29 particles with the Coulomb repulsion 1/r in a periodic 3D cell

29 identical classical particles lie in a periodic cell of volume 29, which is the primitive cell of a bcc lattice. They and their images interact by v(r) = 1/r, in a uniform neutralizing background. Enclose e₀, the least value of the energy per particle e.

Bounds are rounded outwards (lower ones down, upper ones up) after allowing for numerical error, which can move even a round value. Gaps come from the printed bounds.

The edges are 3.352, 3.352, 3.352, and the wave exp(2πik·x) with indices (n₁ n₂ n₃) has k² = q/7.492, where q = n₁² + n₂² + n₃² + n₁n₂ + n₁n₃ + n₂n₃. Take Ewald's split v = s + w with s = erfc(√π r)/r, and let a hat denote the Fourier transform. Then e = b + ½ Σ s(r) + ½ Σ m ŵ(k). The first sum is over a particle's partners and images, averaged over particles, and the second over k ≠ 0, with m = |Σ exp(2πik·x)|²/841. The constant is b = [−ŝ(0) − w(0)]/2 = −1.5. Both sums are nonnegative, so e₀ ≥ −1.5001.

A Bravais lattice fits if its reciprocal basis has integer indices with determinant ±29. The best found are:
basis | q | first three r (partners) | ½ Σ s | ½ Σ m ŵ | e, at most
(1 0 2) (2 −3 −1) (3 1 −2) | 7, 9, 9 | 0.981 (2), 1.006 (2), 1.199 (2) | 0.03345 | 0.03700 | −1.4295
(1 0 2) (3 −1 −2) (1 3 −3) | 7, 7, 10 | 0.932 (2), 1.043 (2), 1.109 (2) | 0.03851 | 0.04353 | −1.4179
(1 0 2) (2 −3 0) (2 2 −3) | 7, 7, 9 | 0.932 (2), 1.04 (2), 1.057 (2) | 0.0397 | 0.0447 | −1.4156
(1 0 2) (0 3 −1) (4 −2 −1) | 7, 7, 11 | 0.895 (2), 1.123 (2), 1.154 (2) | 0.0407 | 0.0439 | −1.4154
The best of 304 numerical descents is lower by 0.0109. A particle's nearest partners average 0.41 at 1.01, 1.66 at 1.04–1.05, 2.48 at 1.09–1.10, 2.48 at 1.13, 3.31 at 1.17 and 1.1 at 1.20, and its verified energy gives e₀ ≤ −1.4404.

Following Delsarte and Yudin, move a function g(x) = Σ g_k cos(2πk·x)/29 from the first sum to the second. Both stay nonnegative if g lies below s summed over images and g_k ≥ −ŵ(k), and the bound rises by [g₀ − g(0)]/2. Linear programs find g, and Taylor bounds on boxes prove the inequality. Gaps are relative to the 0.0596 between b and the upper bound. Unused waves have g_k = 0, so their ½ Σ m ŵ is dropped, which is listed for the best trial on the same scale. The relaxed (dual) optimum can give an unused wave an impossible m ≤ −0.002, and the first with k² < 5.5 is named.
q up to | waves | lower bound | gap | dropped | violated | seconds
2 | 18 | −1.4963 | 94% | 53% | m(2 0 −1) = −0.25 | 0.1
5 | 78 | −1.4786 | 64% | 50% | m(3 −1 −1) = −0.31 | 0.2
9 | 176 | −1.4651 | 41% | 8.0% | m(3 2 −2) = −0.039 | 0.3
18 | 458 | −1.4472 | 11% | under 0.1% | m(4 2 −3) = −0.082 | 0.4
27 | 886 | −1.4462 | 9.7% | under 0.1% | m(5 3 −3) = −0.067 | 1.7
36 | 1288 | −1.4462 | 9.7% | under 0.1% | m(6 2 −3) = −0.049 | 2.5
So −1.4462 ≤ e₀ ≤ −1.4404.

Some waves of the best certificate, with m averaged over those related by symmetry (uncertified; 0 means zero within the solvers' tolerance):
indices | number | q | k | ŵ | ŵ + g_k | m, relaxed | m, trial
(1 0 0) | 12 | 1 | 0.365 | 1.57 | 1.60 | 0 | 3×10⁻⁶
(1 1 −1) | 6 | 2 | 0.517 | 0.515 | 0.520 | 0 | 5×10⁻⁹
(2 0 −1) | 24 | 3 | 0.633 | 0.226 | 0.219 | 0 | 0.00041
(2 0 0) | 12 | 4 | 0.731 | 0.111 | 0.0985 | 0 | 0.00084
(2 1 −1) | 24 | 5 | 0.817 | 0.0586 | 0.0438 | 0 | 7×10⁻⁵
(3 −1 −1) | 8 | 6 | 0.895 | 0.0321 | 0.0189 | 0 | 0.0028
(3 0 −1) | 48 | 7 | 0.967 | 0.0181 | 0.00657 | 0 | 0.0018
(2 2 −2) | 6 | 8 | 1.033 | 0.0104 | 0.0012 | 0 | 0.083
(3 0 0) | 12 | 9 | 1.096 | 0.00608 | 0 | 0.28 | 0.16
(3 1 −2) | 24 | 9 | 1.096 | 0.00608 | 0 | 0.096 | 0.21
(3 1 −1) | 24 | 10 | 1.155 | 0.00360 | 0 | 0.20 | 0.0020
(4 −1 −1) | 24 | 11 | 1.212 | 0.00215 | 0 | 0.038 | 0.12
(4 0 −2) | 24 | 12 | 1.266 | 0.00130 | 0 | 0.090 | 0.048
(3 2 −2) | 24 | 13 | 1.317 | 0.000787 | 0.00020 | 0 | 0.0098
(4 0 −1) | 48 | 13 | 1.317 | 0.000787 | 0 | 0.0039 | 0.036
Over all waves, and from unrounded values, the trial's ½ Σ (ŵ + g_k) m is 50% of the gap, with 19% from (2 0 −1), and its pairs' s − g is the rest.

The infinite bcc crystal has e = −1.4442. That lies within the enclosure, so no frustration is proved.